⁵²Mn in the f7/2–p3/2 shell model with a surface delta force, spin 0

⁵²Mn is modelled as five protons and seven neutrons outside an inert ⁴⁰Ca core, in the finite basis of the orbits 0f7/2 and 1p3/2 at ε = 0 and 2.1 MeV. They interact only through the surface delta force −4πA δ(Ω₁₂), with all radial integrals set to 1 and A = 0.7 MeV for pairs of isospin 0 and 0.5 MeV for isospin 1. Bound E, the lowest of the 888 levels with spin I = 0.

Bounds are rounded outwards (lower ones down, upper ones up). Gaps come from the printed numbers, and each set of other percentages is rounded to sum to 100%, counting any unlisted rest.

Diagonal elements of the interaction V, in MeV:
f7/2–f7/2, J = 0…7: −2.00, −1.47, −0.48, −0.69, −0.23, −0.66, −0.12, −1.14
f7/2–p3/2, J = 2…5: −0.96, −1.07, −0.09, −1.87 (T = 0) and −1.03, 0, −0.32, 0 (T = 1)
p3/2–p3/2, J = 0…3: −1.00, −0.84, −0.20, −0.84
Between J = 0 pairs in f7/2, p3/2, V ≈ [−2.00, −1.41; −1.41, −1.00].

Average over all determinants of protons (f7/2)⁵, neutrons (f7/2)⁷. Pair counts times means of the unrounded V, isospin 0 then 1, are 19.6875·(−0.933) + 46.3125·(−0.286) for f7/2–f7/2. With Σε = 0, this centroid, taken without regard to spin, is −31.61.

H is the sum over 66 pairs of V + (ε₁ + ε₂)/11, whose lowest eigenvalues, with their (J, T), are at least −2.884 (0, 1), −2.376 (5, 0), −2.368 (3, 0) and −2.168 (1, 0). So E ≥ 66·(−2.884) ≥ −190.35. By Yang's bound one pair state holds at most 12·14/(2·24) = 7/2 pairs, so filling the multiplets gives E ≥ (21/2)·(−2.884) + (77/2)·(−2.376) + 17·(−2.368) ≥ −162.02.

Minimizing ⟨H⟩ over two-body density matrices that obey necessary conditions gives a lower bound. Coupled to good angular momentum, the matrix has 30 entries, with ⟨I²⟩ = 0 and ⟨T²⟩ ≥ 2. D, Q and G require ⟨O†O⟩ ≥ 0 for O = aa, a†a† and a†a, and T1 and T2 require ⟨O†O + OO†⟩ ≥ 0 for a†a†a† and a†a†a, in blocks labelled by the rank and isospin of O. Where a row's optimum clearly violates a block not yet imposed, one is named. The last row gives up isospin averaging, to fix exactly Z = 5 valence protons.
conditions | blocks, largest size | E ≥ | gap | violated eigenvalue | time
D | 12, 3 | −126.33 | 1201% | G(1, 0): −5.2 | 10 ms
DQ | 24, 3 | −126.30 | 1201% | G(1, 0): −5.0 | 30 ms
DG | 28, 4 | −52.43 | 186% | Q(4, 1): −0.034 | 30 ms
DQG | 40, 4 | −52.31 | 184% | T2(5/2, 1/2): −0.33 | 40 ms
+T1 | 58, 12 | −48.86 | 137% | T2(1/2, 1/2): −0.17 | 0.2 s
+T2 | 79, 34 | −43.94 | 69% | – | 0.3 s
+sharp Z | 86, 68 | −43.68 | 66% | – | 2 s
From above, diagonalization (48,872 states, 36 s) gives −38.89. So −43.68 ≤ E ≤ −38.89 MeV, with the lower bound from the +sharp Z row, whose own certificate isn't printed. Gaps to that upper bound are shares of 7.28 MeV, the trial state's gain below the centroid.

In the trial state, the DQG certificate's squares make up its gap of 13.42 MeV (G 94%, Q 5%, D 1%). Of its 16 G blocks, these matter most. Listed, from unrounded values, are the lowest eigenvalue at the DQ optimum, the MeV lost if the block is dropped, its squares' value in the trial state, and the main transitions in its leading square (where that is well determined).
block | eigenvalue | loss | value | transitions
(2, 1) | −0.64 | 3.5 | 1.98 | 46% p3/2→f7/2, 33% f7/2→f7/2, 13% p3/2→p3/2
(3, 0) | −5.00 | 2.6 | 1.63 | 39% f7/2→f7/2, 28% p3/2→f7/2, 26% p3/2→p3/2
(5, 0) | −2.93 | 2.3 | 1.13 | 51% p3/2→f7/2, 30% f7/2→p3/2, 19% f7/2→f7/2
(3, 1) | −1.33 | 1.9 | 1.94 | 32% p3/2→p3/2, 31% f7/2→f7/2, 24% p3/2→f7/2
(5, 1) | −0.64 | 1.2 | 2.84 | 48% p3/2→f7/2, 27% f7/2→f7/2, 25% f7/2→p3/2
(1, 1) | −2.06 | 1.0 | 1.09 | 81% f7/2→f7/2, 19% p3/2→p3/2
(4, 1) | −0.64 | 0.48 | 1.46 | 43% p3/2→f7/2, 38% f7/2→f7/2, 19% f7/2→p3/2
(1, 0) | −5.00 | 0.47 | 0.15 | –

The orbits' occupations (uncertified), and the number of pairs in the fullest J = 0 isotriplet:
optimum | f7/2 | p3/2 | pairs
DQ | 8.00 | 4.00 | 39.10
DQG | 8.70 | 3.30 | 4.20
+T1 | 9.24 | 2.76 | 4.03
+T2 | 9.83 | 2.17 | 2.42
diagonalization | 9.09 | 2.91 | 1.77

With ⟨H⟩ ≤ −38.89 added, the last rung proves that the lowest state has, on average, 6.94 to 11.72 nucleons in f7/2 and 0.28 to 5.06 in p3/2. So f7/2 holds at least 0.28 fewer than the 12 of simple filling.